From D towards DQG, one inequality at a time: the cyclopentadienyl radical (C₅H₅) with C2–H2 at 2.1 Å, (7e, 7o)

The model geometry is planar C2v, with these bond lengths in Å: C1–C2, C1–C5 1.42; C2–C3, C4–C5 1.37; C3–C4 1.46; C1–H1 1.08; C2–H2, C5–H5 1.07; C3–H3, C4–H4 1.07. Angles: C5–C1–C2 109°, H2–C2–C1 125°, H3–C3–C2 127°. From there C2–H2 is set to 2.1 Å, the pieces moving rigidly. H is the Coulomb Hamiltonian of 7 electrons in the 7 natural orbitals of a ²A″ CASSCF/6-31G solution, with 14 inner orbitals (14 a′) kept full. This finite model is defined by its integrals in double precision, and its lower bounds say nothing about the continuum.

Orbitals (Cs labels; main atomic weights):
1 (a″): π(C–C); C5 2p 25%, C4 2p 23%, C1 2p 18%
2 (a″): π(C2–C3, C4–C5); C2 2p 36%, C5 2p 28%, C3 2p 22%
3 (a′): σ(C2–H2); H2 1s 50%, C2 2p 37%
4 (a″): π(C1–C2, C3–C4); C1 2p 52%, C4 2p 24%
5 (a′): σ*(C2–H2); H2 1s 49%, C2 2p 35%
6 (a″): π*(C–C); C2 2p 41%, C3 2p 40%
7 (a″): π*(C4–C5, C1–C5); C5 2p 44%, C4 2p 29%

The determinant Φ with occupations |2221000⟩ and unpaired spins up lies at −191.9116 hartree. E is H's lowest doublet eigenvalue, in millihartree (mEh) from there, and −E will be called the correlation energy. Starting from the D lower bound, how much does each short violated inequality of type Q or G buy?

Energy bounds are rounded outwards (lower ones down, upper ones up). The gaps and percentages that follow come from the printed numbers.

⟨H⟩ is linear in the one- and two-electron density matrices (the moments), so its minimum under conditions that every state obeys is a lower bound, here certified in interval arithmetic. The minimizing moments are called the optimum. With annihilators a, occupations n = a†a and their total N, ⟨B†B⟩ ≥ 0 for any linear combination B of monomials aa (D), a†a† (Q) or a†a (G). With S_z = S = 1/2, the sum rules are ⟨X(N↑ − 4)⟩ = ⟨X(N↓ − 3)⟩ = ⟨XS₊⟩ = 0 for X = 1 or a†a.

Full CI (404 ²A″ functions) gives a state Ψ with the leading weights |2221000⟩ 0.764, |2201200⟩ 0.110, |1221001⟩ 0.015, |2021020⟩ 0.011, |2121010⟩ 0.011, |2021002⟩ 0.0073 and occupations 1.927, 1.872, 1.736, 1.018, 0.264, 0.096, 0.087. Another doublet lies only about 29 mEh higher, so an optimum may resemble a mixture of states more than Ψ. Ψ proves E ≤ −141.50 and is numerically exact, so a lower bound's gap to that is its own slack. D gives E ≥ −2075.0, a gap of 1366% of the correlation energy, and DQG gives E ≥ −157.01 (11%, in 0.6 s). Each step below finds a few monomials that expose a violation in the last optimum, imposes the condition on all their combinations (a small block of its matrix), and minimizes again. Progress is given as a share of the way from D to DQG. Moments are uncertified, and those of the D optimum include the occupations 2.478, 0.897, 2.991, 0.111, 0.509, 0.006, 0.009.

Step 1. The optimum violates G on orbitals 1 [π(C–C)] and 3 [σ(C2–H2)]. For B = a†₃↑a₁↓, B†B = n₁↓(1−n₃↑) = n₁↓ − n₁↓n₃↑ has the mean 0.124 in Ψ, but −2.684 in that optimum. Then E ≥ −1923.3, up by 151.7, and 7.9% of the way.

Step 2. The optimum violates G on orbitals 1 [π(C–C)] and 3 [σ(C2–H2)]. For B = a†₁↑a₃↓, B†B = (1−n₁↑)n₃↓ = n₃↓ − n₁↑n₃↓ has the mean 0.019 in Ψ, but −2.335 in that optimum. Then E ≥ −1803.1, up by 120.2, and 14% of the way.

Step 3. The optimum violates G on orbitals 1 [π(C–C)], 2 [π(C2–C3, C4–C5)], 3 [σ(C2–H2)] and 5 [σ*(C2–H2)]. Take B₁ = a†₅↑a₂↓ and B₂ = a†₃↑a₁↓.
rounded mean of | Ψ | after step 2
B₁†B₁ = n₂↓(1−n₅↑) = n₂↓ − n₂↓n₅↑ | 0.811 | 0.094
B₂†B₂ = n₁↓(1−n₃↑) = n₁↓ − n₁↓n₃↑ | 0.124 | 0.000
B₁†B₂ = a†₂↓a₅↑a†₃↑a₁↓ = −a†₂↓a†₃↑a₅↑a₁↓ | 0.001 | −1.912
In the last column B₂ has a mean square of about zero, which by Cauchy–Schwarz leaves no room for such a cross term. For B = B₁ + B₂, ⟨B†B⟩ = 0.094 + 0.000 − 2×1.912 = −3.730, against 0.937 in Ψ. Then E ≥ −1735.2, up by 67.9, and 18% of the way.

Step 4. The optimum violates G on orbitals 1 [π(C–C)] and 2 [π(C2–C3, C4–C5)]. For B = a†₂↑a₁↑, B†B = n₁↑(1−n₂↑) = n₁↑ − n₁↑n₂↑ has the mean 0.059 in Ψ, but −1.572 in that optimum. Then E ≥ −1711.1, up by 24.1, and 19% of the way.

Step 5. The optimum violates G on orbitals 1 [π(C–C)], 2 [π(C2–C3, C4–C5)], 3 [σ(C2–H2)] and 5 [σ*(C2–H2)]. Take B₁ = a†₃↓a₅↓ and B₂ = a†₁↑a₂↑.
rounded mean of | Ψ | after step 4
B₁†B₁ = (1−n₃↓)n₅↓ = n₅↓ − n₃↓n₅↓ | 0.128 | 0.420
B₂†B₂ = (1−n₁↑)n₂↑ = n₂↑ − n₁↑n₂↑ | 0.022 | −0.340
B₁†B₂ = a†₅↓a₃↓a†₁↑a₂↑ = a†₁↑a†₅↓a₃↓a₂↑ | 0.001 | 1.345
The last column's −0.340 for B₂ is already impossible, and the cross term makes it worse. For B = B₁ − B₂, ⟨B†B⟩ = 0.420 − 0.340 − 2×1.345 = −2.610, against 0.148 in Ψ. Then E ≥ −1675.3, up by 35.8, and 21% of the way.

Step 6. The optimum violates G on orbitals 1 [π(C–C)] and 2 [π(C2–C3, C4–C5)]. Take B₁ = a†₁↑a₂↑ and B₂ = a†₂↓a₁↓.
rounded mean of | Ψ | after step 5
B₁†B₁ = (1−n₁↑)n₂↑ = n₂↑ − n₁↑n₂↑ | 0.022 | 0.015
B₂†B₂ = n₁↓(1−n₂↓) = n₁↓ − n₁↓n₂↓ | 0.061 | −0.417
B₁†B₂ = a†₂↑a₁↑a†₂↓a₁↓ = a†₂↑a†₂↓a₁↓a₁↑ | 0.011 | −1.600
The last column's −0.417 for B₂ is already impossible, and the cross term makes it worse. For B = B₁ + B₂, ⟨B†B⟩ = 0.015 − 0.417 − 2×1.600 = −3.602, against 0.105 in Ψ. Then E ≥ −1649.8, up by 25.5, and 22% of the way.

Step 7. The optimum violates G on orbitals 1 [π(C–C)] and 5 [σ*(C2–H2)]. For B = a†₁↓a₅↑, B†B = (1−n₁↓)n₅↑ = n₅↑ − n₁↓n₅↑ has the mean 0.007 in Ψ, but −0.843 in that optimum. Then E ≥ −1632.5, up by 17.3, and 23% of the way.

Step 8. The optimum violates G on orbitals 1 [π(C–C)], 2 [π(C2–C3, C4–C5)] and 3 [σ(C2–H2)]. Take B₁ = a†₂↑a₃↑ and B₂ = a†₁↑a₃↑.
rounded mean of | Ψ | after step 7
B₁†B₁ = (1−n₂↑)n₃↑ = n₃↑ − n₂↑n₃↑ | 0.053 | −0.260
B₂†B₂ = (1−n₁↑)n₃↑ = n₃↑ − n₁↑n₃↑ | 0.020 | −0.444
B₁†B₂ = −n₃↑a†₁↑a₂↑ | 0.000 | −1.173
The last column's −0.444 for B₂ is already impossible, and the cross term makes it worse. For B = B₁ + B₂, ⟨B†B⟩ = −0.260 − 0.444 − 2×1.173 = −3.050, against 0.073 in Ψ. Then E ≥ −1584.1, up by 48.4, and 26% of the way.

Step 9. The optimum violates G on orbitals 3 [σ(C2–H2)] and 4 [π(C1–C2, C3–C4)]. For B = a†₃↓a₄↑, B†B = (1−n₃↓)n₄↑ = n₄↑ − n₃↓n₄↑ has the mean 0.127 in Ψ, but −1.240 in that optimum. Then E ≥ −1548.4, up by 35.7, and 27% of the way.

Step 10. The optimum violates G on orbitals 1 [π(C–C)], 2 [π(C2–C3, C4–C5)] and 5 [σ*(C2–H2)]. Take B₁ = a†₂↑a₅↑ and B₂ = a†₁↑a₅↑.
rounded mean of | Ψ | after step 9
B₁†B₁ = (1−n₂↑)n₅↑ = n₅↑ − n₂↑n₅↑ | 0.011 | −0.232
B₂†B₂ = (1−n₁↑)n₅↑ = n₅↑ − n₁↑n₅↑ | 0.004 | −0.248
B₁†B₂ = −n₅↑a†₁↑a₂↑ | −0.001 | −0.793
The last column's −0.248 for B₂ is already impossible, and the cross term makes it worse. For B = B₁ + B₂, ⟨B†B⟩ = −0.232 − 0.248 − 2×0.793 = −2.066, against 0.013 in Ψ. Then E ≥ −1517.2, up by 31.2, and 29% of the way.

Some later steps, taken in the same way:
step | type | the block's lowest eigenvalue | E ≥ | of the way | gap over −E
15 | G | −0.76 | −1417.5 | 34% | 902%
20 | G | −0.77 | −1324.2 | 39% | 836%
30 | G | −0.41 | −1219.6 | 45% | 762%
40 | Q | −0.31 | −1137.7 | 49% | 704%

At step 10, withdrawing the block of step 1, 2, 3, 4, 5, 6, 7, 8, 9 or 10 would cost under 0.1, 50.5, 24.0, under 0.1, 26.8, 28.9, 11.8, 78.1, 45.3 or 31.2 mEh. After step 40, the whole matrices still have an eigenvalue of −0.89 in Q and −3.5 in G.